The π population of C2 in 1H-azepine from density matrices under an energy cap

1H-Azepine, C₆H₇N, is the planar ring NH–CH–CH–CH–CH–CH–CH, numbered 1 to 7 in that order. The ring atoms lie on a circle in the yz plane, with z pointing from its centre to N1 and numbers increasing from +z towards +y, and outside bonds are radial. Its bonds, and their symmetric copies, are N1–C2 = 1.39, C2–C3 = 1.35, C3–C4 = 1.48, C4–C5 = 1.35, N–H = 1.01 and C–H = 1.09 Å. Ĥ is the Coulomb Hamiltonian of 8 π electrons (42 more are frozen) in 7 orbitals: π₁² π₂² π₃² π₄² of Hartree–Fock (RHF) in cc-pVDZ, and the 3 virtual π combinations closest to the STO-3G space. Its rounded integrals define a finite-basis problem, not the continuum one. Energies are in mEh, with totals counted from E(RHF) = −285.686 Eh. The Fock levels are π₁ −548 (53% on N1), π₂ −412 (32% each on C4 and C5), π₃ −385 (26% each on C3 and C6), π₄ −237 (20% on N1), π₅ 181 (21% each on C2 and C7), π₆ 365 (25% each on C2 and C7) and π₇ 421 (29% each on C4 and C5). Percentages are uncertified weights of orbitals on atoms and, below, of vectors in excitations i → a of the RHF determinant (only the largest are listed).

ψ is the lowest of 254 ¹A₁ states (in C₂v), and A is the π population of C2, the number of electrons in its atomic orbital, averaged over its C₂v images. Operators are projected on these states. Atomic orbitals are the valence STO-3G functions, projected on the active orbitals and Löwdin-orthogonalized. Enclose ⟨A⟩ in ψ by semidefinite programs over the 353 elements of the one- and two-electron density matrices, given the electron number N, the spin S and an upper bound U on the energy. Bounds are rounded outwards. Widths are taken from the printed bounds; other table entries, intermediate steps and diagnostics use unrounded values.

The one-electron matrix of A has the rounded eigenvalues 0 (×5), 0.5 (×2). Filling the unrounded ones from either end with 4 pairs gives A₋ = 0 ≤ A ≤ A₊ = 2. Shell by shell, RHF gives 2×0.1657 (π₁) + 2×1×10⁻⁵ (π₂) + 2×0.2232 (π₃) + 2×0.0884 (π₄) ≈ 0.955. Every state has ⟨O†O⟩ ≥ 0 for O ~ aa (D), a†a† (Q) and a†a (G), and ⟨O†O + OO†⟩ ≥ 0 for aaa (T1) and a†aa (T2). For O ~ a†a that keep its spin and spatial symmetry, the eigenstate ψ also obeys 9 Brillouin equations ⟨[Ĥ, O]⟩ = 0 (B) and, being the lowest, stability, ⟨[O†, [Ĥ, O]]⟩ ≥ 0 (St). So ⟨A⟩ lies between the extremes of A over all density matrices that pass these tests and have ⟨Ĥ⟩ ≤ U; no gap is needed. With U = −76.86, from full CI, verified dual solutions give these intervals, whose widths are in units of 0.0292, the distance from RHF's 0.9546 to the uncertified true 0.9838:
conditions | largest block | seconds | energy ≥ | ⟨A⟩ | width
D and occupations ≤ 2 | 16 | 0.36 | −2414 | [A₋, A₊] | 68
DQ | 16 | 0.53 | −348 | [0.66, 1.51] | 29
DQG | 25 | 1.1 | −83.1 | [0.89, 1.08] | 6.5
DQG + B | 25 | 1.1 | −83.1 | [0.967, 1.010] | 1.5
DQG + T1 + T2 | 172 | 28 | −77.01 | [0.970, 0.998] | 0.96
DQG + T1 + T2 + B | 172 | 27 | −77.01 | [0.9813, 0.9866] | 0.18

B removes 77% of the DQG width. It cannot raise the energy bound, since the relaxed set is closed under orbital rotations. T1 and T2 take the distance from that bound to U from 6.24 to 0.15, for which a square-root law predicts a width of 0.19×√(0.15/6.24) ≈ 0.029; it is 0.028. Keeping occupations between 0 and 2, DQG + B gives [0.964, 1.016] without D, [0.961, 1.049] without Q and [0.86, 1.40] without G.

On states of this N and S, with the squares O†O sorted by O's spin, the DQG certificates read, with rounded multipliers, A − 0.89 ⪰ 0.00738(U − Ĥ) + squares, whose mean in ψ includes 53% from singlet G, 18% from triplet G and 16% from singlet Q; and 1.08 − A ⪰ 0.00733(U − Ĥ) + squares, whose mean in ψ includes 49% from singlet G, 21% from singlet Q and 16% from triplet G. DQG's extreme one-electron density matrices (uncertified) differ most in:
element | of A | at the minimum | in ψ | at the maximum
π₃–π₅ | 0.219 | −0.077 | 0.029 | 0.109
π₁–π₆ | 0.202 | −0.049 | 0.014 | 0.091
π₄–π₆ | 0.147 | −0.041 | 0.003 | 0.037
π₃–π₇ | 0.118 | −0.018 | 0.001 | 0.054
The minimum has |⟨[Ĥ, O]⟩| = 110 for the rotation of π₃ into π₅, and a violated doublet T2 condition, led by a†(π₆) a(π₇) a(π₂). The maximum has |⟨[Ĥ, O]⟩| = 110 for the rotation of π₃ into π₅, and a violated doublet T2 condition, led by a†(π₇) a(π₆) a(π₄).

Looser caps give these intervals, beside the extremes over genuine states under the same cap:
cap U | all ¹A₁ states (uncertified) | DQG | DQG + B | DQG + B + St
none | – | [A₋, A₊] | [0.12, 1.99] | [0.58, 1.65]
0 (RHF) | [0.66, 1.30] | [0.64, 1.32] | [0.91, 1.13] | [0.91, 1.13]
−72.2 (CISD) | [0.90, 1.06] | [0.86, 1.11] | [0.961, 1.019] | [0.961, 1.019]
−76.86 (full CI) | [0.9819, 0.9857] | [0.89, 1.08] | [0.967, 1.010] | [0.967, 1.010]

Under the RHF and CISD caps, DQG + B gives a narrower interval than perfect knowledge of which density matrices belong to states would. With no cap, B and St leave 54% of DQG's interval, and B alone 94%. The RHF value, 0.95462, is first excluded by DQG + B, and DQG + T1 + T2 + B proves that correlation in this space raises ⟨A⟩ by 0.0266 to 0.0320.